Completing the square for LiH₆⁸⁺ as a capped trigonal antiprism

Nuclei 1–3 (charge 1) are at height z = 0.32, 0.48 from the z axis, at azimuths 0°, 120° and 240°; nuclei 4–6 (charge 1) are at height z = −0.32, 0.48 from the z axis, at azimuths 60°, 180° and 300°; nucleus 7 (charge 3) is at (0,0,1.12). They are held fixed. An electron in ℝ³, at distances r₁, …, r₇ from them, has H = −½Δ − 1/r₁ − … − 1/r₆ − 3/r₇ in atomic units. We bound its ground energy E from below by an inequality that holds point by point.

Bounds are rounded outwards (lower ones down, upper ones up). Gaps, and the percentages of them closed, come from the printed numbers.

For any real vector field F, ‖∇ψ + Fψ‖² ≥ 0 shows that E is at least the infimum of W = V + ½div F − ½|F|², V being H's potential. With unit vectors uᵢ pointing away from the nuclei, div uᵢ = 2/rᵢ. So F = u₁ + u₂ + u₃ + u₄ + u₅ + u₆ + 3u₇ cancels V exactly, but reaches |F| = 9 far away and proves only E ≥ −40.5.

The point group C₃v makes the sites within {1–3} and {4–6} equivalent. The distances are
site | to 1 | to 2 | to 3 | to 4 | to 5 | to 6 | to 7
1 | 0 | 0.831 | 0.831 | 0.8 | 1.15 | 0.8 | 0.933
4 | 0.8 | 0.8 | 1.15 | 0 | 0.831 | 0.831 | 1.52
7 | 0.933 | 0.933 | 0.933 | 1.52 | 1.52 | 1.52 | 0

Keep those cusps but let F = Σ fᵢuᵢ weaken with tᵢ = rᵢ/(rᵢ + 0.8). Then V + ½div F = Σ [(fᵢ − Zᵢ)/rᵢ + ½uᵢ·∇fᵢ], Zᵢ being the charges. Tuning the coefficients, and then searching among round ones nearby, gives
f₁ = 1 − 2.9t₁ − 5.3t₁² + 0.7t₁(t₂+t₃) + 2.7t₁(t₄+t₆) − 4.3t₁t₅ + 1.5t₁t₇,
f₄ = 1 − 1.3t₄ − 3.1t₄² + 0.2t₄(t₁+t₂) + t₄t₃ + 2.3t₄(t₅+t₆) + 0.1t₄t₇,
f₇ = 3 − 0.5t₇ − t₇² + 2t₇(t₁+t₂+t₃) − 0.5t₇(t₄+t₅+t₆),
and the others by symmetry. Far away every t is 1, so Σ fᵢ = 3×(−3.2) + 3×2.7 + 6 = 4.5 and W = −10.125. At some nearer points, in floating point, with W from the two rounded columns before it:
point | all tᵢ | all fᵢ | V + ½div F | ½F² | W
centroid | 0.39 0.39 0.39 0.46 0.46 0.46 0.55 | −0.20 −0.20 −0.20 0.99 0.99 0.99 3.32 | −9.953 | 0.529 | −10.482
midway 1–4 | 0.33 0.47 0.54 0.33 0.54 0.47 0.60 | −0.07 −0.68 −0.60 1.25 0.72 0.97 3.55 | −8.210 | 1.721 | −9.931
midway 1–2 | 0.34 0.34 0.47 0.46 0.53 0.53 0.51 | −0.02 −0.02 −0.56 1.17 0.94 0.94 3.28 | −9.801 | 0.727 | −10.528
midway 4–5 | 0.53 0.46 0.53 0.34 0.34 0.47 0.65 | −0.76 −0.76 −0.76 1.11 1.11 0.78 3.85 | −7.581 | 2.410 | −9.991
midway 1–7 | 0.37 0.48 0.48 0.58 0.61 0.58 0.37 | −0.14 −0.74 −0.74 1.19 1.05 1.19 3.34 | −8.723 | 1.279 | −10.002
At a nucleus W stays finite, but can depend on the direction of approach: −9.21 ± 0.33 at 1, −8.45 ± 1.79 at 4 and −10.06 ± 0.50 at 7. The lowest value that a search finds is −10.644, at the distances 0.26, 1.1, 1.1, 0.89, 1.4, 0.89, 1.1 from the nuclei. Points prove nothing between them, so interval arithmetic covers space, up to symmetry, with about 100000 boxes, and proves W ≥ −10.65 in all of them and beyond. Hence E ≥ −10.65.

W is concave in the coefficients, so tuning them is a convex problem. The proved floors below come from unrounded coefficients, tuned with a penalty on their size and a margin far away to spare boxes; the last column is the optimum without those, on sample points and uncertified. If ten million boxes give no proof, the penalty is raised, and the table counts only the last try. Gaps are measured from the top of −10.309 ≤ E ≤ −10.283, which 14 Sturmian shells give in 1.8 s.
terms in fᵢ | coefficients | E ≥ | gap/(−E) | boxes | time | optimum
tᵢ | 3 | −14.8 | 44% | 2000 | 0.5 s | −14.7
up to tᵢ² | 6 | −12.8 | 24% | 20000 | 0.3 s | −12.7
up to tᵢ⁴ | 12 | −11.27 | 9.6% | 60000 | 0.7 s | −11.24
up to tᵢ², tᵢtⱼ | 16 | −10.55 | 2.6% | 1000000 | 7.0 s | −10.52
up to tᵢ³, tᵢtⱼ | 19 | −10.45 | 1.6% | 3000000 | 17 s | −10.44
up to tᵢ⁴, tᵢtⱼ, tᵢ²tⱼ, tᵢtⱼ² | 42 | −10.362 | 0.77% | 3000000 | 21 s | −10.324

From the optimum −12.7, two more powers of tᵢ close 60% of the gap, and the products tᵢtⱼ instead close 90%. Leaving out one product and its symmetric partners lowers the optimum −10.52 to −10.64 for t₁t₇ (0.933 apart), −10.63 for t₁t₄ (0.8 apart) and −10.58 for t₄t₇ (1.52 apart), but widens the fourth row's optimal gap by under a fifth for t₁t₂ (0.831 apart), t₁t₅ (1.15 apart) or t₄t₅ (0.831 apart).